Ising model on the ABC-stacked triangular lattice, with J₁, J₂, J₃ and J₅

The infinite ABC-stacked triangular lattice consists of the integer points (x, y, z) with x − y ≡ z mod 3, with metric R² = x² + xy + y² + 4z². Each site has a spin σ = ±1, and H = Σ J σᵢσⱼ, counting each pair once, with couplings labelled by symmetry class.

class | R² | example | pairs per site
1 | 3 | (0,0,0) to (1,1,0) | 3
2 | 5 | (0,0,0) to (1,0,1) | 3
3 | 8 | (0,0,0) to (0,2,1) | 3
5 | 11 | (0,0,0) to (2,1,1) | 6

Bound the ground-state energy per site, E₀, for (J₁, J₂, J₃, J₅) = (4, −3, 1, 1), (3, 1, 1, −1), (4, 2, 1, 1), (−8, 8, 1, −5) and (20, −18, −5, 22).

With spatial averages C = ⟨σᵢσⱼ⟩, the energy per site is E = 3J₁C₁ + 3J₂C₂ + 3J₃C₃ + 6J₅C₅. An inequality that holds in every state of a small cluster can be averaged over all the cluster's symmetry images. That makes it a linear constraint on these moments in any configuration, periodic or not. Below, a, b, c, … are the values on a cluster's sites, in order, and brackets give the classes of their pairs. Each step adds a constraint that the last optimum violates, and minimizes E again. The steps were picked from a wider search, with the final certificate known.

For (4, −3, 1, 1), E = 12C₁ − 9C₂ + 3C₃ + 6C₅. Term by term, E ≥ −30 at the moments (C₁, C₂, C₃, C₅) = (−1, 1, −1, −1).
On the triangle a (0,0,0), b (1,1,0), c (1,0,1) [ab in class 1; ac, bc in 2], ⟨(a+b−c)²⟩ = 3 + 2C₁ − 4C₂ ≥ 1, as the sum is odd, so L₁ = 1 + C₁ − 2C₂ ≥ 0. It was −2 at the last optimum; now linear programming gives E ≥ −21 at (−1, 0, −1, −1).
On the triangle a (0,0,0), b (−1,2,0), c (2,1,1) [ab in 1; ac, bc in 5], (a+b+c)² ≥ 1 gives L₂ = 1 + C₁ + 2C₅ ≥ 0. It was −2; now E ≥ −15 at (−1, 0, −1, 0).
On (0,0,0), (2,1,1), (0,2,1) [bc in 1; ac in 3; ab in 5], (a+b+c)² ≥ 1 gives L₃ = 1 + C₁ + C₃ + C₅ ≥ 0. It was −1; now E ≥ −12 at (−1, 0, 0, 0).
On (2,−1,0), (0,0,0), (1,1,0) [all pairs in class 1], (a+b+c)² ≥ 1 gives L₄ = 1 + 3C₁ ≥ 0. It was −2; now E ≥ −10 at (−1/3, 1/3, −1/3, −1/3).
The certificate is E + 10 = (9/2)L₁ + (3/2)L₂ + 3L₃ + L₄, in which no term is negative. From above, a search of periodic cells suggests σ = −1 only where y ≡ 0, 1 mod 4 (4-site cell). Per cell 8 of 12, 4 of 12, 8 of 12 and 16 of 24 pairs are antiparallel, which matches the optimum, so E₀ = −10.
Relative to the ordering energy (a uniformly random configuration’s energy minus this one’s), 10, the gap went 200%, 110%, 50%, 20%, 0, and dropping one constraint reopens it to 60% (L₁), 20% (L₂), 20% (L₃) or 20% (L₄). The simpler choice of σ = −1 only where x + z ≡ 0 mod 2 (2-site cell) has moments (−1/3, 1/3, −1, 1/3), so the certificate's nonzero term is L₂ = 4/3, and it lies (3/2)·(4/3) = 2 above the lower bound.

For (3, 1, 1, −1), E = 9C₁ + 3C₂ + 3C₃ − 6C₅. With L₁ to L₄, E ≥ −15 at (−1/3, −1, −1, 1).
On the sites of L₂, (a+b−c)² ≥ 1 gives L₅ = 1 + C₁ − 2C₅ ≥ 0. It was −4/3; now E ≥ −11 at (−1/3, −1, −1, 1/3).
On (0,0,0), (1,1,0), (0,2,1) [ab in 1; bc in 2; ac in 3], (a+b+c)² ≥ 1 gives L₆ = 1 + C₁ + C₂ + C₃ ≥ 0. It was −4/3; now E ≥ −7 at (−1/3, −1, 1/3, 1/3).
The certificate is E + 7 = L₄ + 3L₅ + 3L₆. Take σ = −1 only where x + z ≡ 0 mod 2 (2-site cell). Per cell 4 of 6, 2 of 6, 6 of 6 and 4 of 12 pairs are antiparallel, and the moments are (−1/3, 1/3, −1, 1/3), so E₀ = −7.
Relative to the ordering energy, 7, the gap went 114%, 57%, 0, and dropping one constraint reopens it to 29% (L₄), 57% (L₅) or 57% (L₆). The simpler choice of σ = +1 everywhere has moments (1, 1, 1, 1), so the certificate's nonzero terms are L₄ = 4 and L₆ = 4, and it lies 4 + 3·4 = 16 above the lower bound.

For (4, 2, 1, 1), E = 12C₁ + 6C₂ + 3C₃ + 6C₅. With L₁ to L₆, E ≥ −11 at (−1/3, −1, 1/3, −1/3).
On the sites of L₁, (a+b+c)² ≥ 1 gives L₇ = 1 + C₁ + 2C₂ ≥ 0. It was −4/3; now E ≥ −9 at (−1/3, −1/3, −1/3, −1/3).
On a (2,−1,0), b (0,0,0), c (1,1,0), d (2,1,1), e (0,2,1) [ab, ac, bc, de in 1; cd, ce in 2; ad, be in 3; ae, bd in 5], ⟨(a+b+c+d+e)²⟩ = 5 + 8C₁ + 4C₂ + 4C₃ + 4C₅ ≥ 1, so L₈ = 1 + 2C₁ + C₂ + C₃ + C₅ ≥ 0. It was −2/3; now E ≥ −7 at (−1/3, −1/3, 1/3, −1/3).
On a (2,−1,0), b (0,0,0), c (1,1,0), d (0,3,0), e (1,0,1), f (−1,1,1), g (2,1,1), k (0,2,1), add these lines, whose means follow the arrows:
  2(ab + ef + ek + fk) + ac + bc + eg + gk → 12C₁
  2ae + be + bf + ce + cg + ck + dk → 8C₂
  ag + bk + cf → 3C₃
  2(af + ak) + bg + de + df → 7C₅
  fg − bd → 0, in a further class 4, with R² = 9
Over 2⁸ states the least sum is −6, so L₉ = 6 + 12C₁ + 8C₂ + 3C₃ + 7C₅ ≥ 0. It was −2; now E ≥ −29/5 at (−1/3, 1/15, −1/15, −1/3).
On a (2,−1,0), b (0,0,0), c (1,1,0), d (−1,2,0), e (0,3,0), f (1,0,1), g (−1,1,1), k (2,1,1), l (0,2,1), add:
  2(bc + bd + cd + fk + fl + kl) + ab + ac + ce + de + fg + gl → 18C₁
  2ck + af + bf + cf + cl + dl + el − (bg + dg) → 6C₂
  ak + bl + df + ek → 4C₃
  2(bk + dk) + ag + al + ef + eg → 8C₅
Over 2⁹ states the least sum is −8, so L₁₀ = 4 + 9C₁ + 3C₂ + 2C₃ + 4C₅ ≥ 0. It was −4/15; now E ≥ −17/3 at (−1/3, −1/9, −1/9, −1/9).
The certificate is E + 17/3 = (1/6)L₄ + (1/2)L₈ + (1/2)L₉ + (1/2)L₁₀. Take σ = −1 only where 2x + z ≡ 0, 1, 4 mod 6 (6-site cell). Per cell 12 of 18, 10 of 18, 10 of 18 and 20 of 36 pairs are antiparallel, which matches the optimum, so E₀ = −17/3.
Relative to the ordering energy, 17/3, the gap went 94%, 59%, 24%, 2.4%, 0, and dropping one constraint reopens it to 1.1% (L₄), 1.8% (L₈), 13% (L₉) or 2.4% (L₁₀). For general couplings the multipliers are (6J₁ + 8J₂ − J₃ − 38J₅)/6 on L₄, (2J₂ + 11J₃ − 14J₅)/2 on L₈, (2J₂ − J₃ − 2J₅)/2 on L₉ and (10J₅ − 4J₂ − J₃)/2 on L₁₀. Varying J₅ alone, the proof holds for 9/10 ≤ J₅ ≤ 39/38.

For (−8, 8, 1, −5), E = −24C₁ + 24C₂ + 3C₃ − 30C₅. With L₁ to L₁₀, E ≥ −81 at (1, −1, −1, 1).
On (0,0,0), (1,1,0), (0,−1,1) [ab in 1; ac in 2; bc in 5], (a−b+c)² ≥ 1 gives L₁₁ = 1 − C₁ + C₂ − C₅ ≥ 0. It was −2; now E ≥ −33 at (1, 1, −1, 1).
On the sites of L₃, (a−b+c)² ≥ 1 gives L₁₂ = 1 − C₁ + C₃ − C₅ ≥ 0. It was −2; now E ≥ −57/2 at (0, −1/2, −1/2, 1/2).
On a (0,0,0), b (−1,2,0), c (1,0,1), d (2,1,1), e (0,2,1) [ab, cd, ce, de in 1; ac, be in 2; ae, bc in 3; ad, bd in 5], ⟨(a+b+c−d+e)²⟩ = 5 + 4C₂ + 4C₃ − 4C₅ ≥ 1, so L₁₃ = 1 + C₂ + C₃ − C₅ ≥ 0. It was −1/2; now E ≥ −141/5 at (1/5, −1/5, −1/5, 3/5).
On a (2,0,−1), b (0,1,−1), c (1,2,−1), d (2,−1,0), e (3,0,0), f (2,2,0), g (0,3,0), k (1,0,1), l (−1,1,1), m (0,2,1), add:
  −(ab + bc) − 2km → −4C₁
  ad + cg + dk + gm → 4C₂
  af + ce + ek + fm → 4C₃
  −(ag + be + bf + cd + dm + em + fk + gk) − 2(dl + gl) → −12C₅
Over 2¹⁰ states the least sum is −8, so L₁₄ = 2 − C₁ + C₂ + C₃ − 3C₅ ≥ 0. It was −2/5; now E ≥ −27 at (1, 1, 1, 1).
The certificate is E + 27 = 21L₁₁ + 3L₁₄. Take σ = +1 everywhere. Per cell 0 of 3, 0 of 3, 0 of 3 and 0 of 6 pairs are antiparallel, which matches the optimum, so E₀ = −27.
Relative to the ordering energy, 27, the gap went 200%, 22%, 5.6%, 4.4%, 0, and dropping one constraint reopens it to 104% (L₁₁) or 4.4% (L₁₄). For general couplings the multipliers are −3J₁ − 6J₂ − 6J₃ − 6J₅ on L₅, −6J₁ − 6J₂ − 9J₃ − 6J₅ on L₁₁, −6J₁ − 9J₂ − 6J₃ − 6J₅ on L₁₂ and 6J₁ + 9J₂ + 9J₃ + 6J₅ on L₁₄. Varying J₃ alone, the proof holds for 2/3 ≤ J₃ ≤ 1. Above 1 the structure is beaten by σ = −1 only where x − y ≡ 0, 1 mod 4 (4-site cell), with moments (1/3, −1/3, −1/3, 1/3).

For (20, −18, −5, 22), E = 60C₁ − 54C₂ − 15C₃ + 132C₅. With L₁ to L₁₄, E ≥ −141 at (1, 1, 1, −1).
On the sites of L₁₁, (b+c−a)² ≥ 1 gives L₁₅ = 1 − C₁ − C₂ + C₅ ≥ 0. It was −2; now E ≥ −108 at (0, 1/2, 1, −1/2).
On the sites of L₃, (a+b−c)² ≥ 1 gives L₁₆ = 1 − C₁ − C₃ + C₅ ≥ 0. It was −1/2; now E ≥ −201/2 at (0, 1/2, 1/2, −1/2).
On a (0,0,0), b (1,1,0), c (−1,2,0), d (1,0,1), e (0,2,1) [ab, ac, bc, de in 1; ad, bd, be, ce in 2; ae, cd in 3], ⟨(a+b+c−d−e)²⟩ = 5 + 8C₁ − 8C₂ − 4C₃ ≥ 1, so L₁₇ = 1 + 2C₁ − 2C₂ − C₃ ≥ 0. It was −1/2; now E ≥ −93 at (0, 1/2, 0, −1/2).
On a (2,−1,0), b (0,0,0), c (3,0,0), d (−1,2,0), e (2,2,0), f (0,3,0), g (3,−1,1), k (1,0,1), l (4,0,1), m (0,2,1), o (3,2,1), p (1,3,1), add:
  2(ac + ef + gk + mp) − 2(ce + km) → 4C₁
  −2(ag + ak + cg + ep + fm + fp) → −12C₂
  −2(ck + em) → −4C₃
  2(am + cm + cp + eg + ek + fk) + al + bg + dp + fo → 16C₅
  ad + bf + go + lp − (ae + cf + gm + kp) → 0, in class 4
  be + cd + ko + lm − 2(af + gp) → 0, in a further class 6, with R² = 12
  2(ap + fg) − (ao + bp + dg + fl) → 0, in a further class 7, with R² = 17
Over 2¹² states the least sum is −12, so L₁₈ = 3 + C₁ − 3C₂ − C₃ + 4C₅ ≥ 0. It was −1/2; now E ≥ −603/7 at (−1/7, 3/7, −1/7, −3/7).
On a (2,−1,0), b (0,0,0), c (3,0,0), d (−1,2,0), e (2,2,0), f (0,3,0), g (3,−1,1), k (1,0,1), l (−1,1,1), m (2,1,1), o (0,2,1), p (1,3,1), r (2,0,2), s (0,1,2), t (1,2,2), add:
  2(ac + bd + ef + gk + gm + kl + lo + mp + op + rs + rt + st) → 24C₁
  −2(ag + ak + bk + bl + cg + cm + dl + do + em + ep + fo + fp + gr + ls + pt) − 4(kr + ks + mr + mt + os + ot) → −54C₂
  −2(kt + ms + or) → −6C₃
  4(al + ao + bg + bm + co + cp + dm + dp + eg + ek + fk + fl) + 2(gs + gt + lr + lt + pr + ps) → 60C₅
  ad + ae + bc + bf + cf + de − 2(go + kp + lm) → 0, in class 4
  2(af + be + cd) − 2(gl + gp + lp) → 0, in class 6
Over 2¹⁵ states the least sum is −48, so L₁₉ = 8 + 4C₁ − 9C₂ − C₃ + 10C₅ ≥ 0. It was −4/7; now E ≥ −85 at (−1/9, 1/3, 1/9, −4/9).
The certificate is E + 85 = 36L₂ + 3L₁₇ + 10L₁₈ + 2L₁₉. Take σ = −1 only at (0,1,−1), (0,0,0), (0,3,0), (1,4,0), (4,0,1), (0,2,1), with periods (2,2,0), (−1,0,2), (5,−4,0) (12-site cell). Per cell 20 of 36, 12 of 36, 16 of 36 and 52 of 72 pairs are antiparallel, which matches the optimum, so E₀ = −85.
Relative to the ordering energy, 85, the gap went 66%, 27%, 18%, 9.4%, 1.3%, 0, and dropping one constraint reopens it to 22% (L₂), 2.4% (L₁₇), 3.9% (L₁₈) or 1.3% (L₁₉). As C₃ = 1/9 − (1/3)L₁₇ − (10/9)L₁₈ + (4/9)L₁₉, any configuration within ε of E₀ has 1/9 − (1/9)ε ≤ C₃ ≤ 1/9 + (2/9)ε.

The searches whose results were kept took 2 s.